Example 1. Bounds on the energy as C–O changes: CoCl(CO)⁻ (doublet), in the valence orbitals of 6-31G

CoCl(CO)⁻, linear at the metal. Its nuclei are fixed at these points, in Å:
Co 0 0 −0.039
Cl 0 0 2.111
C 0 0 −1.829
O 0 0 −2.979
We keep 27 electrons in 18 localized ROHF/6-31G valence orbitals of the doublet, freeze 32 core electrons and leave out everything beyond the span of the intrinsic atomic orbitals (built on a minimal ANO-RCC basis, with no 4p shell on Co). They are 13 filled, 1 half filled and 4 empty valence. We vary C–O, and find the orbitals anew at each point.

At each point H is the Hamiltonian in those orbitals, defined by its integrals rounded to doubles, and E₀ is its lowest doublet energy, in this finite basis and not the continuum. Energies are in millihartree, measured from −1953.24676 hartree. Hartree–Fock means the solution that our iterations reach, which need not be the lowest. Bounds are proved, rounding errors included, and other numbers are only computed. The bounds are rounded outwards, and the windows between them come from the printed numbers. A solve can stop short of its optimum, usually by under 0.1 millihartree, so two solves of the same program can differ slightly.

A lower bound L comes from a semidefinite program that writes H − L as a sum of squares, plus terms that vanish at this electron number and spin. The P, Q and G conditions supply the squares O†O in which O is a sum of terms a_p a_q (P), of terms a†_p a†_q (Q), or of terms a†_p a_q and a constant (G). The T2′ condition supplies (C + u)†(C + u) + (C + v)(C + v)†, whose three-body parts cancel. Here C is a sum of cubic terms a†_p a_q a_r, and u and v are sums of single annihilators. The T1 condition supplies C†C + CC† with C a sum of terms a_p a_q a_r. We take the state with S_z = S, and call cubic terms doublet or quartet as they change S_z by ½ or 3/2. The quartet part of T2′ has no u or v, so it is plain T2. The dual program minimizes the energy over one- and two-electron density matrices that give the vanishing terms a zero mean and no allowed square a negative one. No real state need have these relaxed density matrices. A square's mean is a quadratic form in its coefficients, so each condition says that this form's matrix has no negative eigenvalue. To write it, we normal-order the terms with respect to Hartree–Fock, and count distinct products of spin-orbital operators as orthonormal.

In the tables of lower bounds, each row adds its own conditions to P, Q and G. T2′ there means its doublet part. Some rows restrict the index triples pqr of C, but not u and v. Occupied means filled or half filled in Hartree–Fock. Before the bound comes the lowest eigenvalue of the added matrix at the relaxed density matrices of P, Q and G (in the last row, of T1 and the T2 quartet at those of T2′), in thousandths. A negative eigenvalue is a violation, and any above −0.05 is shown as 0. The charge is the net charge of O, from intrinsic atomic orbitals (built on a minimal ANO-RCC basis, with no 4p shell on Co), with each outer orbital counted on its own atom.

Upper bounds come from selected-CI trial states of up to about a million determinants. For each state we try two or more choices of orbitals and starting point, suggested by a rough solve with the whole T2′ doublet, and keep the most promising. The number in brackets after each upper bound is the state's second-order perturbation correction, which estimates how far the bound is from the truth, unless the search has missed a lower state. Where a second-order correction has too many terms to sum, we estimate it from a random sample of them. After the rough solve, each solve starts near the trial state's density matrices or from an earlier solution, so a relaxed value that hardly affects the lower bound can stay too close to the trial state's.

To gauge the correlation, we look at some of the strongest pair excitations, which move both electrons of a filled orbital i to an empty one a. Each couples to Hartree–Fock by K = (ia|ia) and lies Δ above it, so mixing in that one alone changes the energy by Δ/2 − √(Δ²/4 + K²). We also test some standard approximations, for the same H, against the bounds, and round them towards the bounds. The Hartree–Fock and coupled-cluster equations have several solutions, and we give the ones that our iterations reach. Our Hartree–Fock solution need not be the lowest, and the approximations' errors depend on it. We seek an unrestricted Hartree–Fock solution from ten random starts, go on with the most promising, and give it wherever it converges to more than 0.1 below the restricted one. We discard a search that doesn't converge, even if it has already gone far lower.

At 1.15 Å.
Hartree–Fock gives 0.0. Our unrestricted search doesn't converge to a solution more than 0.1 lower here, so we discard it, however low it has gone.
Pair excitations: π′(C–O) → π*′(C–O) has K = 144 and Δ = 1008, which give −20.2; sd(Co) → σ*(Co–C) has K = 109 and Δ = 630, which give −18.3.
Approximations: MP2 −94.6. Our CCSD iterations don't converge.
The trial state has the natural occupations …, 1.87, 1.70, 1.03, 0.35, 0.16, … and the charge −0.37, and gives E₀ ≤ −248.4 (0.00).
conditions | T2′ triples | lowest eigenvalue | E₀ ≥ | window | relaxed charge
P, Q and G alone | 0 | – | −303.1 | 54.7 | −0.36
T1 | – | −30.5 | −292.5 | 44.1 | −0.36
T2 quartet | – | −31.6 | −291.6 | 43.2 | −0.36
T2′ with at least two indices occupied | 5096 | −69.3 | −272.9 | 24.5 | −0.37
T2′ in full | 5832 | −91.6 | −256.2 | 7.8 | −0.37
T2′, T1 and the T2 quartet | – | −3.2 | −256.0 | 7.6 | −0.37
Too high: MP2 by at least 153.8.

At 1.30 Å, where the nuclei that differ from the full geometry above are at O 0 0 −3.129.
Hartree–Fock gives 9.8. Our unrestricted search doesn't converge to a solution more than 0.1 lower here, so we discard it, however low it has gone.
Pair excitations: π′(C–O) → π*′(C–O) has K = 135 and Δ = 869, which give −20.5; dxy(Co) → dx²−y²(Co) has K = 20 and Δ = 6, which give −17.2.
Approximations: MP2 −100.2. Our CCSD iterations don't converge.
The trial state has the natural occupations …, 1.83, 1.69, 1.03, 0.36, 0.21, … and the charge −0.42, and gives E₀ ≤ −259.0 (0.00).
conditions | T2′ triples | lowest eigenvalue | E₀ ≥ | window | relaxed charge
P, Q and G alone | 0 | – | −321.3 | 62.3 | −0.41
T1 | – | −33.9 | −310.0 | 51.0 | −0.41
T2 quartet | – | −33.2 | −309.1 | 50.1 | −0.41
T2′ with at least two indices occupied | 5096 | −80.2 | −288.0 | 29.0 | −0.42
T2′ in full | 5832 | −102.6 | −268.8 | 9.8 | −0.42
T2′, T1 and the T2 quartet | – | −4.2 | −268.5 | 9.5 | −0.42
Too high: MP2 by at least 158.8.

At 1.55 Å, where the nuclei that differ from the full geometry above are at O 0 0 −3.379.
Hartree–Fock gives 96.5. Our unrestricted search doesn't converge to a solution more than 0.1 lower here, so we discard it, however low it has gone.
Pair excitations: σ(C–O) → σ*(C–O) has K = 192 and Δ = 1463, which give −24.8; dxy(Co) → dx²−y²(Co) has K = 20 and Δ = 6, which give −17.2.
Approximations: MP2 −26.0. Our CCSD iterations don't converge.
The trial state has the natural occupations …, 1.79, 1.69, 1.03, 0.38, 0.28, … and the charge −0.49, and gives E₀ ≤ −197.4 (0.00).
conditions | T2′ triples | lowest eigenvalue | E₀ ≥ | window | relaxed charge
P, Q and G alone | 0 | – | −270.9 | 73.5 | −0.48
T1 | – | −33.1 | −259.2 | 61.8 | −0.47
T2 quartet | – | −39.1 | −258.4 | 61.0 | −0.48
T2′ with at least two indices occupied | 5096 | −96.0 | −234.4 | 37.0 | −0.49
T2′ in full | 5832 | −119.9 | −212.1 | 14.7 | −0.49
T2′, T1 and the T2 quartet | – | −5.5 | −211.9 | 14.5 | −0.49
Too high: MP2 by at least 171.4.

At 1.80 Å, where the nuclei that differ from the full geometry above are at O 0 0 −3.629.
Hartree–Fock gives 179.6. Our unrestricted search doesn't converge to a solution more than 0.1 lower here, so we discard it, however low it has gone.
Pair excitations: σ(C–O) → σ*(C–O) has K = 181 and Δ = 924, which give −34.2; dxy(Co) → dx²−y²(Co) has K = 20 and Δ = 6, which give −17.2.
Approximations: MP2 77.8. Our CCSD iterations don't converge.
The trial state has the natural occupations …, 1.76, 1.70, 1.03, 0.39, 0.33, … and the charge −0.52, and gives E₀ ≤ −126.8 (−0.01).
conditions | T2′ triples | lowest eigenvalue | E₀ ≥ | window | relaxed charge
P, Q and G alone | 0 | – | −211.6 | 84.8 | −0.50
T1 | – | −44.0 | −200.2 | 73.4 | −0.49
T2 quartet | – | −42.8 | −199.5 | 72.7 | −0.50
T2′ with at least two indices occupied | 5096 | −114.6 | −173.3 | 46.5 | −0.51
T2′ in full | 5832 | −143.1 | −148.4 | 21.6 | −0.51
T2′, T1 and the T2 quartet | – | −6.5 | −148.3 | 21.5 | −0.51
Too high: MP2 by at least 204.6.

At 2.15 Å, where the nuclei that differ from the full geometry above are at O 0 0 −3.979.
Hartree–Fock gives 245.8. Our unrestricted search doesn't converge to a solution more than 0.1 lower here, so we discard it, however low it has gone.
Pair excitations: dxy(Co) → dx²−y²(Co) has K = 20 and Δ = 6, which give −17.2; σ(C–O) → σ*(C–O) has K = 117 and Δ = 912, which give −14.8.
Approximations: MP2 167.8. Our CCSD iterations don't converge.
The trial state has the natural occupations …, 1.73, 1.72, 1.06, 0.46, 0.42, … and the charge −0.44, and gives E₀ ≤ −51.2 (0.00).
conditions | T2′ triples | lowest eigenvalue | E₀ ≥ | window | relaxed charge
P, Q and G alone | 0 | – | −155.7 | 104.5 | −0.44
T1 | – | −58.6 | −144.9 | 93.7 | −0.44
T2 quartet | – | −56.0 | −145.4 | 94.2 | −0.44
T2′ with at least two indices occupied | 5096 | −150.9 | −118.3 | 67.1 | −0.43
T2′ in full | 5832 | −181.3 | −90.9 | 39.7 | −0.44
T2′, T1 and the T2 quartet | – | −4.3 | −90.9 | 39.7 | −0.44
Too high: MP2 by at least 219.0.

At 2.60 Å, where the nuclei that differ from the full geometry above are at O 0 0 −4.429.
Hartree–Fock gives 287.2. Our unrestricted search doesn't converge to a solution more than 0.1 lower here, so we discard it, however low it has gone.
Pair excitations: dxy(Co) → dx²−y²(Co) has K = 20 and Δ = 7, which give −16.8; sd(Co) → σ*(Co–C) has K = 103 and Δ = 671, which give −15.5.
Approximations: MP2 219.4. Our CCSD iterations don't converge.
The trial state has the natural occupations …, 1.69, 1.03, 1.00, 1.00, 0.33, … and the charge −0.17, and gives E₀ ≤ −6.7 (0.00).
conditions | T2′ triples | lowest eigenvalue | E₀ ≥ | window | relaxed charge
P, Q and G alone | 0 | – | −126.5 | 119.8 | −0.37
T1 | – | −65.0 | −115.3 | 108.6 | −0.37
T2 quartet | – | −60.2 | −118.1 | 111.4 | −0.37
T2′ with at least two indices occupied | 5096 | −162.5 | −94.9 | 88.2 | −0.37
T2′ in full | 5832 | −204.6 | −70.2 | 63.5 | −0.37
T2′, T1 and the T2 quartet | – | −16.6 | −69.6 | 62.9 | −0.37
Too high: MP2 by at least 226.1.

The best bounds put the energy relative to 1.15 Å in these intervals.
point | at least | at most
1.30 Å | −20.1 | −3.0
1.55 Å | 36.5 | 58.6
1.80 Å | 100.1 | 129.2
2.15 Å | 157.5 | 204.8
2.60 Å | 178.8 | 249.3
They prove that 1.30 Å is the lowest of these points.

Example 2. Bounds on the energy as H1–O minus H1–Al changes: CH₃O···H···AlH₂ with H1 0.97 Å from O and 2.84 Å from Al (doublet), in the valence orbitals of 6-31G

The definitions and methods carry over from above, with every symbol now referring to this example.

The reacting complex CH₃O···H···AlH₂, with H1 0.97 Å from O and 2.84 Å from Al, in a straight line. Its nuclei are fixed at these points, in Å:
H1 −0.531 0.603 0
O −0.731 1.552 0
C 0.474 2.277 0
H4 0.202 3.331 0
H5 1.074 2.065 −0.892
H6 1.074 2.065 0.892
Al 0.058 −2.175 0
H8 −1.097 −3.213 0
H9 1.534 −2.656 0
We keep 19 electrons in 18 localized ROHF/6-31G valence orbitals of the doublet, freeze 14 core electrons and leave out everything beyond the span of the intrinsic atomic orbitals (built on a minimal ANO-RCC basis). They are 9 filled, 1 half filled and 8 empty valence. We vary H1–O minus H1–Al, and find the orbitals anew at each point.

Energies are in millihartree, measured from −357.97181 hartree.

We take the state with S_z = S, and use the terms of T2′ that change S_z by ½.

In the tables of lower bounds, each row adds its own conditions to P, Q and G. Before the bound comes the lowest eigenvalue of the added matrix at the relaxed density matrices of P, Q and G, in thousandths.

Our Hartree–Fock solution need not be the lowest, and the approximations' errors depend on it. A leading U means that the method starts from unrestricted Hartree–Fock. Such a method mixes spins, so it may describe a lower state of another spin.

At −1.87 Å.
Hartree–Fock gives 0.0. Our unrestricted search doesn't converge to a solution more than 0.1 lower here, so we discard it, however low it has gone.
Pair excitations: σ(O–C) → σ*(O–C) has K = 180 and Δ = 1998, which give −16.1; σ(H1–O) → σ*(H1–O) has K = 184 and Δ = 2137, which give −15.7.
Approximations: MP2 −105.0, CCSD −144.8, CCSD(T) −145.8.
The trial state has the natural occupations …, 1.97, 1.97, 1.00, 0.03, 0.03, …, and gives E₀ ≤ −146.2 (−0.02).
conditions | T2′ triples | lowest eigenvalue | E₀ ≥ | window
P, Q and G alone | 0 | – | −185.9 | 39.7
T2′ with at least two indices occupied | 3400 | −23.8 | −153.2 | 7.0
T2′ in full | 5832 | −34.8 | −146.9 | 0.7
Too high: MP2 by at least 41.2, CCSD by at least 1.4 and CCSD(T) by at least 0.4.

At −1.24 Å, where the nuclei that differ from the full geometry above are at H1 −0.522 0.564 0; Al −0.056 −1.637 0; H8 −1.211 −2.675 0; H9 1.421 −2.118 0.
Hartree–Fock gives 11.5, and unrestricted 11.0 with ⟨S²⟩ = 0.75.
Pair excitations: σ(O–C) → σ*(O–C) has K = 180 and Δ = 2010, which give −16.0; σ(C–H4) → σ*(C–H4) has K = 159 and Δ = 1695, which give −14.8.
Approximations: MP2 −95.7, CCSD −135.9, CCSD(T) −137.1, UMP2 −95.8, UCCSD −135.9, UCCSD(T) −137.0.
The trial state has the natural occupations …, 1.97, 1.97, 1.00, 0.03, 0.03, …, and gives E₀ ≤ −137.4 (−0.03).
conditions | T2′ triples | lowest eigenvalue | E₀ ≥ | window
P, Q and G alone | 0 | – | −181.4 | 44.0
T2′ with at least two indices occupied | 3400 | −26.4 | −145.6 | 8.2
T2′ in full | 5832 | −37.6 | −138.3 | 0.9
Too high: MP2 by at least 41.7, CCSD by at least 1.5, CCSD(T) by at least 0.3, UMP2 by at least 41.6, UCCSD by at least 1.5 and UCCSD(T) by at least 0.4.

At −0.87 Å, where the nuclei that differ from the full geometry above are at H1 −0.507 0.495 0; Al −0.103 −1.412 0; H8 −1.258 −2.451 0; H9 1.373 −1.894 0.
Hartree–Fock gives 29.9, and unrestricted 27.8 with ⟨S²⟩ = 0.76.
Pair excitations: σ(O–C) → σ*(O–C) has K = 179 and Δ = 2037, which give −15.6; σ(C–H4) → σ*(C–H4) has K = 158 and Δ = 1699, which give −14.6.
Approximations: MP2 −80.9, CCSD −121.8, CCSD(T) −123.2, UMP2 −80.9, UCCSD −121.8, UCCSD(T) −123.2.
The trial state has the natural occupations …, 1.97, 1.97, 1.00, 0.03, 0.03, …, and gives E₀ ≤ −123.5 (−0.05).
conditions | T2′ triples | lowest eigenvalue | E₀ ≥ | window
P, Q and G alone | 0 | – | −171.8 | 48.3
T2′ with at least two indices occupied | 3400 | −27.3 | −133.1 | 9.6
T2′ in full | 5832 | −38.8 | −124.6 | 1.1
Too high: MP2 by at least 42.6, CCSD by at least 1.7, CCSD(T) by at least 0.3, UMP2 by at least 42.6, UCCSD by at least 1.7 and UCCSD(T) by at least 0.3.

At −0.59 Å, where the nuclei that differ from the full geometry above are at H1 −0.484 0.388 0; Al −0.116 −1.353 0; H8 −1.271 −2.391 0; H9 1.361 −1.834 0.
Hartree–Fock gives 48.9, and unrestricted 42.8 with ⟨S²⟩ = 0.78.
Pair excitations: σ(O–C) → σ*(O–C) has K = 178 and Δ = 2051, which give −15.3; σ(C–H5) → σ*(C–H5) has K = 158 and Δ = 1697, which give −14.6.
Approximations: MP2 −66.3, CCSD −107.6, CCSD(T) −109.2, UMP2 −65.2, UCCSD −107.6, UCCSD(T) −109.1.
The trial state has the natural occupations …, 1.97, 1.96, 1.00, 0.04, 0.03, …, and gives E₀ ≤ −109.6 (−0.06).
conditions | T2′ triples | lowest eigenvalue | E₀ ≥ | window
P, Q and G alone | 0 | – | −161.2 | 51.6
T2′ with at least two indices occupied | 3400 | −28.2 | −120.4 | 10.8
T2′ in full | 5832 | −40.2 | −110.9 | 1.3
Too high: MP2 by at least 43.3, CCSD by at least 2.0, CCSD(T) by at least 0.4, UMP2 by at least 44.4, UCCSD by at least 2.0 and UCCSD(T) by at least 0.5.

At −0.31 Å, where the nuclei that differ from the full geometry above are at H1 −0.45 0.222 0; Al −0.104 −1.412 0; H8 −1.259 −2.45 0; H9 1.373 −1.893 0.
Hartree–Fock gives 49.9, and unrestricted 44.2 with ⟨S²⟩ = 0.78.
Pair excitations: σ(O–C) → σ*(O–C) has K = 181 and Δ = 2010, which give −16.2; σ(C–H5) → σ*(C–H5) has K = 158 and Δ = 1699, which give −14.6.
Approximations: MP2 −57.5, CCSD −101.1, CCSD(T) −102.6, UMP2 −58.5, UCCSD −101.1, UCCSD(T) −102.6.
The trial state has the natural occupations …, 1.97, 1.96, 1.01, 0.04, 0.03, …, and gives E₀ ≤ −103.1 (−0.06).
conditions | T2′ triples | lowest eigenvalue | E₀ ≥ | window
P, Q and G alone | 0 | – | −156.0 | 52.9
T2′ with at least two indices occupied | 3400 | −28.2 | −114.3 | 11.2
T2′ in full | 5832 | −41.0 | −104.5 | 1.4
Too high: MP2 by at least 45.6, CCSD by at least 2.0, CCSD(T) by at least 0.5, UMP2 by at least 44.6, UCCSD by at least 2.0 and UCCSD(T) by at least 0.5.

At 0.06 Å, where the nuclei that differ from the full geometry above are at H1 −0.387 −0.072 0; Al −0.056 −1.637 0; H8 −1.211 −2.675 0; H9 1.421 −2.118 0.
Hartree–Fock gives 29.1, and unrestricted 27.3 with ⟨S²⟩ = 0.76.
Pair excitations: σ(O–C) → σ*(O–C) has K = 182 and Δ = 2008, which give −16.4; σ(C–H6) → σ*(C–H6) has K = 157 and Δ = 1700, which give −14.4.
Approximations: MP2 −69.6, CCSD −110.4, CCSD(T) −111.6, UMP2 −70.1, UCCSD −110.4, UCCSD(T) −111.6.
The trial state has the natural occupations …, 1.97, 1.97, 1.00, 0.04, 0.03, …, and gives E₀ ≤ −112.0 (−0.04).
conditions | T2′ triples | lowest eigenvalue | E₀ ≥ | window
P, Q and G alone | 0 | – | −161.0 | 49.0
T2′ with at least two indices occupied | 3400 | −28.0 | −122.0 | 10.0
T2′ in full | 5832 | −39.3 | −113.1 | 1.1
Too high: MP2 by at least 42.4, CCSD by at least 1.6, CCSD(T) by at least 0.4, UMP2 by at least 41.9, UCCSD by at least 1.6 and UCCSD(T) by at least 0.4.

At 0.69 Å, where the nuclei that differ from the full geometry above are at H1 −0.265 −0.649 0.
Hartree–Fock gives 12.8, and unrestricted 11.6 with ⟨S²⟩ = 0.75.
Pair excitations: σ(O–C) → σ*(O–C) has K = 182 and Δ = 2011, which give −16.3; σ(C–H5) → σ*(C–H5) has K = 157 and Δ = 1699, which give −14.4.
Approximations: MP2 −82.5, CCSD −122.5, CCSD(T) −123.4, UMP2 −82.9, UCCSD −122.5, UCCSD(T) −123.4.
The trial state has the natural occupations …, 1.97, 1.97, 1.00, 0.04, 0.03, …, and gives E₀ ≤ −123.8 (−0.02).
conditions | T2′ triples | lowest eigenvalue | E₀ ≥ | window
P, Q and G alone | 0 | – | −168.1 | 44.3
T2′ with at least two indices occupied | 3400 | −26.0 | −132.3 | 8.5
T2′ in full | 5832 | −33.4 | −124.7 | 0.9
Too high: MP2 by at least 41.3, CCSD by at least 1.3, CCSD(T) by at least 0.4, UMP2 by at least 40.9, UCCSD by at least 1.3 and UCCSD(T) by at least 0.4.

The best bounds put the energy relative to −1.87 Å in these intervals.
point | at least | at most
−1.24 Å | 7.9 | 9.5
−0.87 Å | 21.6 | 23.4
−0.59 Å | 35.3 | 37.3
−0.31 Å | 41.7 | 43.8
0.06 Å | 33.1 | 34.9
0.69 Å | 21.5 | 23.1
They prove that −1.87 Å is the lowest of these points. They also prove a barrier along this path, since −0.31 Å lies above a point on each side of it. Another path may be lower.